Second-order bounds on the C2–C7 spin correlation in thiophenol

Thiophenol, C₆H₆S, has the SMILES Sc1ccccc1, whose order numbers its heavy atoms. It is held planar, with these (y, z) in Å: S1 (−0.11, 2.84), C2 (−0.06, 1.10), C3 (−1.28, 0.41), C4 (−1.31, −0.98), C5 (−0.13, −1.71), C6 (1.09, −1.03), C7 (1.12, 0.36), H on S1 (1.21, 3.04). The other hydrogens lie on the outer bisectors, with C–H = 1.09 Å. Ĥ is the Coulomb Hamiltonian of 8 π electrons (50 more are frozen) in 7 orbitals: π₁² π₂² π₃² π₄² of Hartree–Fock (RHF) in cc-pVDZ, and the 3 virtual π combinations closest to the STO-3G space. Its rounded integrals define a finite-basis problem, not the continuum one. Energies are in Eh, with totals counted from E(RHF) = −628.248 Eh. The Fock levels are π₁ −0.523 (24% on C2), π₂ −0.417 (52% on S1), π₃ −0.344 (27% on C7), π₄ −0.303 (35% on S1), π₅ 0.233, π₆ 0.237 (33% on C4) and π₇ 0.461. Percentages are uncertified weights of orbitals on atoms and, below, of vectors in excitations i → a of the RHF determinant (only the largest are listed).

ψ is the lowest of 490 ¹A′ states (in Cs), and A is the C2–C7 spin correlation, the scalar product of the π spins on the two atoms. Operators are projected on these states. Atomic orbitals are the valence STO-3G functions, projected on the active orbitals and Löwdin-orthogonalized. Enclose ⟨A⟩ in ψ with a width quadratic in the error of the trial states φ: configuration interaction truncated by excitation rank. A sharp floor under the second level may be used. Bounds are rounded outwards. Widths are taken from the printed bounds; other table entries, intermediate steps and diagnostics use unrounded values.

As exceptions, shares of the width and ratios quoted in the text come from the printed numbers. The bound s on the sine of φ's angle to ψ is rounded up.

On the ¹A′ states, verified factorizations give A₋ = −0.75 ≤ A ≤ A₊ = 0.25. The second ¹A′ level (26% π₄ → π₆), rounded down, is β = 0.177. A verified Cholesky factorization of Ĥ − β plus a rank-one term proves that only ψ lies below it (this step needs the whole matrix, and is not timed below). Let E and a be the means in φ, r = (Ĥ − E)φ, σ = ‖r‖ and f = (A − a)φ. By Temple and Eckart, the sine of φ's angle to ψ is at most s = σ/√(σ² + (β − E)²).

For x ⊥ φ, subtracting [Ĥ, |x⟩⟨φ| − |φ⟩⟨x|] from A leaves ⟨A⟩ unchanged since ψ is an eigenstate (the hypervirial theorem). In φ, the mean becomes a′ = a − 2⟨r, x⟩ and the spread ρ = ‖f − Kx‖, where K is Ĥ − E projected off φ. Splitting ψ along and across φ then puts ⟨A⟩ between a′ ∓ 2sρ + s²(A∓ − a′ ∓ 2σ‖x‖), and solving Kx ≈ f removes the term linear in s.

CISDTQ has E = −0.0654 and σ = 0.008584, so s = 0.008584/√(0.008584² + 0.2424²) ≈ 0.0354. It has a = −0.22781, ‖f‖ = 0.3832 and ⟨r, f⟩ = 4.70×10⁻⁵. On f, K has mean 0.57011 and root mean square 0.64760, so the best multiple is x = (0.57011/0.64760²) f = 1.36 f, with ρ = 0.3832×√(1 − (0.57011/0.64760)²) ≈ 0.182. With x minimizing ρ among m vectors f, Kf, …:
m | ms | ρ | ‖x‖ | a′ | 2sρ | lower | upper
0 | – | 0.383 | 0 | −0.22781 | 0.0271 | −0.256 | −0.200
1 | 1 | 0.182 | 0.521 | −0.22794 | 0.0129 | −0.242 | −0.214
2 | 3 | 0.0938 | 0.807 | −0.22791 | 0.00664 | −0.236 | −0.220
4 | 5 | 0.0266 | 0.992 | −0.22791 | 0.00188 | −0.2305 | −0.2254
8 | 7 | 0.00262 | 1.02 | −0.22793 | 0.000185 | −0.2288 | −0.2271
16 | 10 | 1.66×10⁻⁵ | 1.02 | −0.22793 | 1.17×10⁻⁶ | −0.2287 | −0.2273

At m = 16 the bounds are −0.22793 − 1.17×10⁻⁶ − 0.00125×(0.522 + 0.018) and −0.22793 + 1.17×10⁻⁶ + 0.00125×(0.478 + 0.018). The two terms in ρ are then 0.17% of the width, against 97% at m = 0. The last x is 18% π₃ → π₅, 10% π₄ → π₅ and 9.4% π₃ → π₆, and its largest contributions to a′ − a are −3.7×10⁻⁵ (π₁² π₃² π₄² → π₅² π₆² π₇²), −3.6×10⁻⁵ (π₁² π₂ π₃² π₄ → π₅² π₆² π₇²) and −1.2×10⁻⁵ (π₁ π₂ π₃² π₄² → π₅² π₆² π₇²).

Diagonalization gives −0.2279, from which these errors are counted. Each row uses the first m within 15% of its best width (before clipping to A's range), and the last column divides its width by 0.0713, the distance from RHF's −0.1566 to the uncertified true −0.2279 (A₋ or A₊ marks a bound no better than that):
φ | dimension | σ | s | error of a | of the last a′ | width at m = 0 | m used | lower | upper | relative width
RHF | 1 | 0.226 | 0.787 | 0.071 | −0.0032 | 1.0 | 2 | A₋ | A₊ | 14
CISD | 91 | 0.0724 | 0.291 | 0.0085 | 0.00014 | 0.53 | 8 | −0.29 | −0.17 | 1.7
CISDT | 255 | 0.0656 | 0.265 | 0.0067 | 8.9×10⁻⁵ | 0.48 | 8 | −0.276 | −0.183 | 1.3
CISDTQ | 420 | 0.00858 | 0.0354 | 0.00011 | −2.7×10⁻⁷ | 0.056 | 16 | −0.2287 | −0.2273 | 0.020
CISDTQ5 | 480 | 0.00833 | 0.0344 | 0.00010 | −3.8×10⁻⁷ | 0.055 | 16 | −0.2286 | −0.2273 | 0.018

From CISD to CISDTQ5, s falls 8.5-fold, the plain width 9.6-fold and the corrected one 92-fold. The RHF value, −0.15656, is first excluded by CISD, and CISDTQ5 proves that correlation in this space lowers ⟨A⟩ by 0.0707 to 0.0721. ⟨A⟩ is negative, as CISD is the first to prove.

Changing S1–C2 from 1.74 Å (moving its two sides rigidly), with new orbitals, CISDTQ5 gives:
S1–C2 | RHF | range | s | m | ρ | a′ | lower | upper
1.50 Å | −0.143 | [−0.75, 0.25] | 0.034 | 16 | 2.5×10⁻⁵ | −0.2065 | −0.2071 | −0.2059
1.90 Å | −0.161 | [−0.75, 0.25] | 0.035 | 16 | 1.2×10⁻⁵ | −0.2350 | −0.2357 | −0.2343
2.10 Å | −0.164 | [−0.75, 0.25] | 0.036 | 16 | 9.8×10⁻⁶ | −0.2399 | −0.2406 | −0.2392

So ⟨A⟩ falls at each step from 1.50 Å to 2.10 Å.